Delsarte–Yudin and Cohn–Woo three-point bounds for 31 axes on ℝP⁷ with the Coulomb repulsion 1/r

N = 31 undirected axes in ℝ⁸ act as classical particles. Two at an angle θ have the distance r = sin θ. The energy E sums 1/r over all 465 pairs, and E₀ is its minimum.

Bounds are rounded outwards (lower ones down, upper ones up). The percentages that pairs and triples leave or close come from the printed bounds.

With t = cos²θ, a pair has f(t) = 1/(1 − t)^(1/2). The zonal polynomials of ℝP⁷ are P₁ = (8t − 1)/7, P₂ = (40t² − 20t + 1)/21, P₃ = (896t³ − 840t² + 180t − 5)/231, P₄ = (3840t⁴ − 5376t³ + 2240t² − 280t + 5)/429, … By the addition theorem, each structure factor S_k = 1 + (2/31) Σ_pairs P_k(t) is a sum of squares. For h = Σ c_k P_k,
E = 480.5 c₀ − 15.5 h(1) + Σ_pairs (f − h) + 15.5 Σ_(k≥1) c_k S_k,
so E₀ ≥ 480.5 c₀ − 15.5 h(1) if h ≤ f and c₁, c₂, … ≥ 0.

Where should h touch f? The uniform moments are ⟨t^j⟩ = 1/8, 3/80, … If S₁ to S_m vanished, a particle's 30 partners would have Σ t^j = 31⟨t^j⟩ − 1 = 23/8, 13/80, … up to j = m. Rule m, the Gauss or Radau quadrature for these sums, puts w partners at each root t of a polynomial. As f's derivatives are nonnegative, its Hermite interpolant there is an h ≤ f. Each has c_k ≥ 0, and proves E₀ ≥ 15.5 Σ w f. The last column is the rule's own 1 + Σ w P_(m+1)(t), which no real configuration can make negative. All entries are calculated from the unrounded t and w.
m | polynomial | t (w) | f(t) | lower bound | S_(m+1)
1 | 240t − 23 | 0.096 (30) | 1.052 | 489.022 | 0.22
At m = 2 the rule needs w = −21 at t = 0. Rule 1 has S₃ = 1.7, S₄ = 0.60, S₅ = 1.2, S₆ = 0.99, S₇ = 0.94, and nothing negative up to k = 12, so by duality those degrees add nothing.

The tangent at t = 0.1 is, to 5 decimals,
h = 1.05409 + 0.58561(t − 0.1)
= 0.99553 + 0.58561t
= 1.06873 + 0.51241 P₁.
Here f − h = (t − 0.1)² f⁽²⁾(ξ)/2 ≥ 0, h(1) = 1.58114 and E₀ ≥ 489.01.

Rule 1 needs equiangular axes with Σ_z (x·z)(z·y) = (31/8) x·y. Among the 29 triangles on a pair, positive minus negative products of cosines would number (15/8)/√t = 6.0568, so 17.5284 would be positive, which isn't an integer. About one particle, each of its partners would see others at azimuthal cosines 0.236 (×17.528), −0.448 (×11.472), so (from the unrounded values) their structure factors on S⁶ would start 0, 0, 0.3, 0.19, 1.95, 1.6.

For three distinct particles x, y, z let u = x·y, v = x·z, p = y·z − uv and q = (1 − u²)(1 − v²). The zonal polynomials of the azimuths about x become Q₀ = 1, Q₁ = p, Q₂ = (7p² − q)/6, Q₃ = (3p³ − pq)/2, Q₄ = (33p⁴ − 18p²q + q²)/16, Q₅ = (143p⁵ − 110p³q + 15pq²)/48, … Averaged over triples, for i, j of the parity of k, M_k[i, j] = 29⟨u^i v^j Q_k⟩ + ⟨u^(i+j) (1 − u²)^k⟩ is positive semidefinite, by the same addition theorem, and the Gram determinant requires q ≥ p². A semidefinite program adds this up to total degree D, and interval arithmetic verifies its bound (D = 20 lost precision and is left out).
D | moments | nearest shells t (w) with w > 0.06, uncertified | lower bound | seconds
8 | 14 | 0.1 (30) | no gain | 0.1
12 | 33 | 0.1 (30) | no gain | 0.2
16 | 63 | 0.1 (30) | no gain | 0.8

The best of 1000 numerical descents has, numerically, 5 kinds of site (12 + 8 + 6 + 4 + 1), with t from 0.03 to 0.211. Its verified energy gives 489.022 ≤ E₀ ≤ 489.286. Random positions average 505.22, so the correlation energy (the amount that the upper bound saves) is 15.93. Pairs alone leave 1.7% of the correlation energy. Triples close 0% of that at D = 8, 0% at D = 12 and 0% at D = 16, leaving 1.7%.